A Bose mixture of 4 + 8 particles with masses 1 and 1

In the 3D continuum (ħ = 1), 4 bosons A of mass 1 and 8 bosons B of mass 1 attract through −g/r, with g = 2 for AA, 1 for BB and 1 for AB. Bound the lowest energy E at zero total momentum.

Final and intermediate bounds are rounded outwards (lower ones down, upper ones up). Gaps come from the printed bounds.

1. Sharing the kinetic energy. Give like pairs k = (pᵢ − pⱼ)/2, and unlike ones, with i in A, k = xpᵢ − ypⱼ, where x + y = 1. Each k is conjugate to its pair's separation, so if the kinetic energy is Σ ak², H is a sum of hydrogen atoms, each at least −g²/(4a). Let S and S′ be each species' sum of p², and ±Q its total momentum. Then Σ k² is (4S − Q²)/4 over AA, (8S′ − Q²)/4 over BB, and 8x²S + 4y²S′ + 2xyQ² over AB. Matching the kinetic energy fixes the three a. The best x below comes from a scan.
x = 1/2: (1/6)(4S − Q²)/4 + (1/6)(8S′ − Q²)/4 + (1/6)(2S + S′ + Q²/2) = S/2 + S′/2,
so E ≥ −(6·2²/(1/6) + 28·1²/(1/6) + 32·1²/(1/6))/4 = −126.
x = 0.45: (355/1682)(4S − Q²)/4 + (239/1682)(8S′ − Q²)/4 + (150/841)(1.62S + 1.21S′ + 0.495Q²) = S/2 + S′/2,
so E ≥ −(6·2²/(355/1682) + 28·1²/(239/1682) + 32·1²/(150/841))/4 ≥ −122.6.

2. Local energy. For ψ > 0, E is at least the least Hψ/ψ (Barta). Take a product of e^(−cr) over pairs, with c = μg and μ the reduced mass. Every 1/r cancels, each pair leaves −c²/(2μ), and each angle leaves −w cos θ, with w the product of the corner's two c over its mass. Maximize each triangle's three angles together. With unit vectors eᵢ along the opposite sides, taken round the triangle, Σ wᵢ cos θᵢ = w₁w₂w₃(Σ 1/wᵢ² − |Σ eᵢ/wᵢ|²)/2. Drop the square, unless one 1/w outweighs the other two: then the maximum is on a line, the two larger w less the smallest. Here c = 1 for AA, 1/2 for BB and 1/2 for AB, and the pairs leave −6 − 28·(1/4) − 32·(1/4) = −21.
Four triangles AAA: w = 1, 1, 1 give at most 3·1/2 = 1.5
48 triangles AAB: w = 1/2, 1/2, 1/4 give at most 1/2 + 1/2 − 1/4 = 0.75
112 triangles ABB: w = 1/4, 1/4, 1/4 give at most 3·(1/4)/2 = 0.375
56 triangles BBB: w = 1/4, 1/4, 1/4 give at most 3·(1/4)/2 = 0.375
So E ≥ −21 − 4·1.5 − 48·0.75 − 112·0.375 − 56·0.375 = −126.

3. Product states. Any state bounds E from above, by −V²/(4T) after the best dilation, where V is its attraction and T its kinetic energy less the centre of mass's. N particles of mass m add N(1/m − 1/12)⟨p²⟩/2 to T. Clouds from e^(−ar) and e^(−br) have ⟨1/r₁₂⟩ = ab(a² + 3ab + b²)/(a + b)³, which is 5a/8 at a = b. For e^(−ar²/2) and e^(−br²/2) it's 2√(ab/(π(a + b))). T is 11/6 of an A's ⟨p²⟩ plus 11/3 of a B's.
With A in e^(−7r) and B in e^(−6r), T = (11/6)·49 + (11/3)·36 = 1331/6 and V = 12·5·7/8 + 28·5·6/8 + 32·7·6·(7² + 3·7·6 + 6²)/13³ ≥ 286.57. So E ≤ −286.57²/(4·(1331/6)) ≤ −92.5.
With A in e^(−5r²/2) and B in e^(−2r²), T = 1.5·((11/6)·5 + (11/3)·4) = 143/4 and V = (2/√π)(12·√(5/2) + 28·√2 + 32·√(20/9)) ≥ 119.91. So E ≤ −119.91²/(4·(143/4)) ≤ −100.5.

Result: −122.6 ≤ E ≤ −100.5. Relative to the trial state's total binding, 100.5, the gaps are 25.4% (shared kinetic energy at x = 1/2), 22.0% (shared kinetic energy at x = 0.45) and 25.4% (local energy). Alone, each species' energy is at least −N²(N − 1)mg²/16 (Hall–Post), or −12 − 28 in all, so mixing gains at least 60.5.

Second case. 4 bosons A of mass 1 and 8 bosons B of mass 1 attract through −g/r, with g = 1 for AA, 1 for BB and 4 for AB.

1. Sharing the kinetic energy.
x = 1/2: (1/6)(4S − Q²)/4 + (1/6)(8S′ − Q²)/4 + (1/6)(2S + S′ + Q²/2) = S/2 + S′/2,
so E ≥ −(6·1²/(1/6) + 28·1²/(1/6) + 32·4²/(1/6))/4 = −819.
x = 0.35: (145/486)(4S − Q²)/4 + (37/486)(8S′ − Q²)/4 + (50/243)(0.98S + 1.69S′ + 0.455Q²) = S/2 + S′/2,
so E ≥ −(6·1²/(145/486) + 28·1²/(37/486) + 32·4²/(50/243))/4 ≥ −719.1.

2. Local energy. Here c = 1/2 for AA, 1/2 for BB and 2 for AB, and the pairs leave −6·(1/4) − 28·(1/4) − 32·4 = −273/2.
Four triangles AAA: w = 1/4, 1/4, 1/4 give at most 3·(1/4)/2 = 0.375
48 triangles AAB: w = 1, 1, 4 give at most (4·1 + 4·1 + 1/4)/2 = 4.125
112 triangles ABB: w = 4, 1, 1 give at most (4·1 + 4·1 + 1/4)/2 = 4.125
56 triangles BBB: w = 1/4, 1/4, 1/4 give at most 3·(1/4)/2 = 0.375
So E ≥ −273/2 − 4·0.375 − 48·4.125 − 112·4.125 − 56·0.375 = −819.

3. Product states. T is 11/6 of an A's ⟨p²⟩ plus 11/3 of a B's.
With A in e^(−7r) and B in e^(−6r), T = (11/6)·49 + (11/3)·36 = 1331/6 and V = 6·5·7/8 + 28·5·6/8 + 128·7·6·(7² + 3·7·6 + 6²)/13³ ≥ 647.56. So E ≤ −647.56²/(4·(1331/6)) ≤ −472.5.
With A in e^(−5r²/2) and B in e^(−2r²), T = 1.5·((11/6)·5 + (11/3)·4) = 143/4 and V = (2/√π)(6·√(5/2) + 28·√2 + 128·√(20/9)) ≥ 270.69. So E ≤ −270.69²/(4·(143/4)) ≤ −512.3.

Result: −719.1 ≤ E ≤ −512.3. Relative to the trial state's total binding, 512.3, the gaps are 59.9% (shared kinetic energy at x = 1/2), 40.4% (shared kinetic energy at x = 0.35) and 59.9% (local energy). Alone, each species' energy is at least −N²(N − 1)mg²/16 (Hall–Post), or −3 − 28 in all, so mixing gains at least 481.3.

Third case. 4 bosons A of mass 1 and 8 bosons B of mass 1 attract through −g/r, with g = 4 for AA, 1 for BB and 2 for AB.

1. Sharing the kinetic energy.
x = 1/2: (1/6)(4S − Q²)/4 + (1/6)(8S′ − Q²)/4 + (1/6)(2S + S′ + Q²/2) = S/2 + S′/2,
so E ≥ −(6·4²/(1/6) + 28·1²/(1/6) + 32·2²/(1/6))/4 = −378.
x = 3/8: (67/242)(4S − Q²)/4 + (23/242)(8S′ − Q²)/4 + (24/121)(9S/8 + 25S′/16 + 15Q²/32) = S/2 + S′/2,
so E ≥ −(6·4²/(67/242) + 28·1²/(23/242) + 32·2²/(24/121))/4 ≥ −321.7.

2. Local energy. Here c = 2 for AA, 1/2 for BB and 1 for AB, and the pairs leave −6·4 − 28·(1/4) − 32 = −63.
Four triangles AAA: w = 4, 4, 4 give at most 3·4/2 = 6
48 triangles AAB: w = 2, 2, 1 give at most 2 + 2 − 1 = 3
112 triangles ABB: w = 1, 1/2, 1/2 give at most ((1/2)/(1/2) + (1/2)/(1/2) + (1/2)·(1/2))/2 = 1.125
56 triangles BBB: w = 1/4, 1/4, 1/4 give at most 3·(1/4)/2 = 0.375
So E ≥ −63 − 4·6 − 48·3 − 112·1.125 − 56·0.375 = −378.

3. Product states. T is 11/6 of an A's ⟨p²⟩ plus 11/3 of a B's.
With A in e^(−4r) and B in e^(−3r), T = (11/6)·16 + (11/3)·9 = 187/3 and V = 24·5·4/8 + 28·5·3/8 + 64·4·3·(4² + 3·4·3 + 3²)/7³ ≥ 249.08. So E ≤ −249.08²/(4·(187/3)) ≤ −248.8.
With A in e^(−5r²/2) and B in e^(−3r²/2), T = 1.5·((11/6)·5 + (11/3)·3) = 121/4 and V = (2/√π)(24·√(5/2) + 28·√(3/2) + 64·√(15/8)) ≥ 180.40. So E ≤ −180.40²/(4·(121/4)) ≤ −268.9.

Result: −321.7 ≤ E ≤ −268.9. Relative to the trial state's total binding, 268.9, the gaps are 40.6% (shared kinetic energy at x = 1/2), 19.6% (shared kinetic energy at x = 3/8) and 40.6% (local energy). Alone, each species' energy is at least −N²(N − 1)mg²/16 (Hall–Post), or −48 − 28 in all, so mixing gains at least 192.9.